Choosing moments to bound the energy of a seven-site cluster with 12 bonds in the attractive Hubbard model

The seven sites have one orbital each, and the 12 bonds are 1–2–3–4–5–6, 1–3, 1–4, 2–5, 2–6, 2–7, 4–6 and 5–7. The Hamiltonian is H = −t Σ hᵢⱼ + U Σ nᵢ↑nᵢ↓, where hᵢⱼ = Σσ (c†ᵢσ cⱼσ + h.c.) hops along a bond. Here t = 1 and U = −4, so energies are in units of t.

E₀ is the lowest energy of this finite lattice model with five electrons. Which of 10 families of constraints raise a lower bound on it most cheaply?

Bounds are rounded outwards (lower ones down, upper ones up), and in the table of candidates, shares between 1.5% and 2% are rounded down. Unless stated otherwise, gaps and percentages come from the printed numbers.

The one-electron levels are −3.589, −1.260, −0.525, 0.466, 1, 1.506 and 2.402, so five free electrons leave an open shell, with one in the orbital at −0.525, at a total of −10.22. With the interaction, the best determinant found gives E₀ ≤ −13.8452, and a Lanczos vector of spin 1/2 over 735 determinants gives E₀ ≤ −14.7842. Their difference, 0.9390, serves as the correlation energy.

A ground state chosen with total Sᶻ = ½ makes the matrix ⟨A†B⟩ positive semidefinite for A, B in any list of operators, and has ⟨A†(Σnᵢ − 5)⟩ = ⟨A†(Sᶻ − ½)⟩ = 0, so the least ⟨H⟩ under these conditions is a lower bound. The first list has 1, cᵢσ, nᵢ, nᵢ↑nᵢ↓, cᵢ↑cᵢ↓, the spins Sᵢ and their adjoints. Averaging over the symmetry (1↔3) leaves 223 unknown moments, and the bound is −18.2233, which up to rounding is the free value plus U for two pairs. No state has the optimal moments found. They make site 5 empty, single and double with probabilities p₀ = 0.605, p₁ = 0.026 and p₂ = 0.369, for which Cauchy–Schwarz limits √(⟨h₂₅⟩² + ⟨h₄₅⟩² + ⟨h₅₆⟩² + ⟨h₅₇⟩²) to √(8p₁)(√p₀ + √p₂) = 0.63, yet they have √(0.855² + 0.432² + 1.202² + 1.027²) = 1.85.

At site 1 the equations of motion are
  [c₁↑, H] = −c₂↑ − c₃↑ − c₄↑ − 4n₁↓c₁↑,
  [n₁↓c₁↑, H] = −4n₁↓c₁↑ − (n₁↓c₂↑ − S⁻₁c₂↓ + c†₂↓c₁↑c₁↓) − (n₁↓c₃↑ − S⁻₁c₃↓ + c†₃↓c₁↑c₁↓) − (n₁↓c₄↑ − S⁻₁c₄↓ + c†₄↓c₁↑c₁↓).
They suggest some of these 10 candidates, each taken together with adjoints, spin-rotated images and i ↔ j:
- Hubbard operators: nᵢ↓cᵢ↑ on the 7 sites
- bond hops: c†ᵢσ cⱼσ′ on the 12 bonds
- bond pairs: cᵢσ cⱼσ′ on the 12 bonds
- charge-dressed electrons: nᵢcⱼ↑ on the 12 bonds
- pair-dressed holes: c†ⱼ↓cᵢ↑cᵢ↓ on the 12 bonds
- electron triples: cᵢ↑cᵢ↓cⱼ↑ on the 12 bonds
- assisted hops: Σσ (nᵢ,−σ − ½)c†ᵢσ cⱼσ on the 12 bonds
- distant spin dressings: Sᶻᵢcₖ↑ + S⁻ᵢcₖ↓ on the 9 pairs i, k two bonds apart
- distant hops: c†ᵢσ cₖσ′ on the 9 pairs i, k two bonds apart
- two-site density matrices: ρ ⪰ 0 on the 12 bonds

Each round tries every candidate left. The table gives the share of the remaining gap that it closes, and in brackets the moments that it adds. Of those that close at least 2% and a third of the round's largest share, the best per added moment is kept. A row ends when its family is kept. We stop after six rounds. Figures for sets whose bounds aren't printed use unrounded values.

candidate | round 1 | round 2 | round 3 | round 4 | round 5 | round 6
Hubbard operators | 74% (94) | 59% (36)
bond hops | 68% (707) | 42% (669) | 6% (669) | 9% (588) | 19% (470) | 16% (424)
bond pairs | 0% (377) | 8% (339) | 1% (339) | 1% (339) | <0.1% (291) | 1% (223)
charge-dressed electrons | 0% (504) | 8% (446) | 29% (560) | 27% (922)
pair-dressed holes | 0% (462) | 16% (424) | 21% (586) | 24% (918) | 46% (1123)
electron triples | 0% (508) | 0.4% (468) | 0% (468) | 0% (468) | 0.1% (372) | 3% (128)
assisted hops | 48% (681) | 14% (623) | 0.4% (617) | 1% (617) | 0.2% (536) | 0.3% (466)
distant spin dressings | 0.4% (311) | 1.6% (311) | 20% (377)
distant hops | 1% (412) | 9% (412) | 1% (388) | 4% (313) | 6% (243) | 4% (243)
two-site density matrices | 49% (58)

round | added | moments | largest block | seconds for the kept set | E₀ ≥ | gap/correlation energy
1 | two-site density matrices | 281 | 17 | 0.2 | −16.5427 | 187%
2 | Hubbard operators | 317 | 17 | 0.2 | −15.5071 | 77%
3 | distant spin dressings | 694 | 24 | 0.7 | −15.3648 | 62%
4 | charge-dressed electrons | 1616 | 43 | 2.7 | −15.2078 | 45%
5 | pair-dressed holes | 2739 | 62 | 11 | −15.0134 | 24%
6 | bond hops | 3163 | 62 | 14 | −14.9759 | 20%

The pair-dressed holes work together with the two-site density matrices: they raise the bound by under 0.001 in round 1, but by 0.280 in round 2. Once the two-site density matrices are in, the gain from assisted hops falls from 1.637 to 0.247. Leaving one family out of the final set multiplies its gap by 1.06 (two-site density matrices), 2.3 (Hubbard operators), 1.24 (distant spin dressings), 1.94 (charge-dressed electrons), 1.78 (pair-dressed holes) and 1.20 (bond hops).

Here are some uncertified moments of the optima found, beside the symmetry-averaged trial state's.

moment | round 1 | round 2 | round 6 | trial state
⟨n₁⟩ | 0.676 | 0.637 | 0.700 | 0.739
⟨n₂⟩ | 0.740 | 0.813 | 0.707 | 0.630
⟨n₄⟩ | 0.790 | 0.857 | 0.812 | 0.752
⟨n₅⟩ | 0.796 | 0.739 | 0.739 | 0.766
⟨n₆⟩ | 0.528 | 0.591 | 0.533 | 0.507
⟨n₇⟩ | 0.793 | 0.726 | 0.810 | 0.866
⟨n₁↑n₁↓⟩ | 0.231 | 0.195 | 0.217 | 0.230
⟨n₂↑n₂↓⟩ | 0.268 | 0.268 | 0.197 | 0.150
⟨n₄↑n₄↓⟩ | 0.282 | 0.304 | 0.245 | 0.197
⟨n₅↑n₅↓⟩ | 0.282 | 0.227 | 0.213 | 0.213
⟨n₆↑n₆↓⟩ | 0.152 | 0.173 | 0.136 | 0.106
⟨n₇↑n₇↓⟩ | 0.300 | 0.255 | 0.278 | 0.285
⟨h₁₂⟩ | 0.736 | 0.655 | 0.569 | 0.513
⟨h₁₃⟩ | 1.073 | 1.071 | 1.143 | 1.237
⟨h₁₄⟩ | 0.728 | 0.712 | 0.738 | 0.771
⟨h₂₅⟩ | 0.694 | 0.675 | 0.749 | 0.792
⟨h₂₆⟩ | 0.506 | 0.471 | 0.427 | 0.383
⟨h₂₇⟩ | 0.947 | 0.900 | 0.937 | 0.998
⟨h₄₅⟩ | 0.586 | 0.580 | 0.510 | 0.486

With the multipliers checked in interval arithmetic, the families kept give −14.9759 ≤ E₀ ≤ −14.7842. For other values of U, here is the bracket with the first list and Hubbard operators, and the share of it that one more family closes.

U | −8 | −2 | 1 | 2 | 4 | 8 | 16
E₀ ≤ | −21.174 | −12.216 | −9.451 | −8.816 | −7.881 | −6.836 | −5.997
E₀ ≥ | −22.684 | −12.565 | −9.535 | −9.075 | −8.487 | −7.845 | −7.273
bond hops | 5% | 27% | 34% | 28% | 20% | 13% | 9%
bond pairs | 0% | 0% | 0% | 0% | 0% | 0% | 0.2%
charge-dressed electrons | 33% | 47% | 49% | 43% | 34% | 31% | 32%
pair-dressed holes | 26% | 39% | 37% | 31% | 22% | 14% | 9%
electron triples | 0% | 0% | 0% | 0% | 0% | 0% | 0%
assisted hops | 5% | 0.2% | 0% | 0.1% | 2% | 6% | 13%
distant spin dressings | 16% | 32% | 58% | 59% | 57% | 54% | 48%
distant hops | 0.1% | 0% | 0% | 0% | 0% | 0% | 0.2%
two-site density matrices | 17% | 25% | 27% | 26% | 21% | 20% | 22%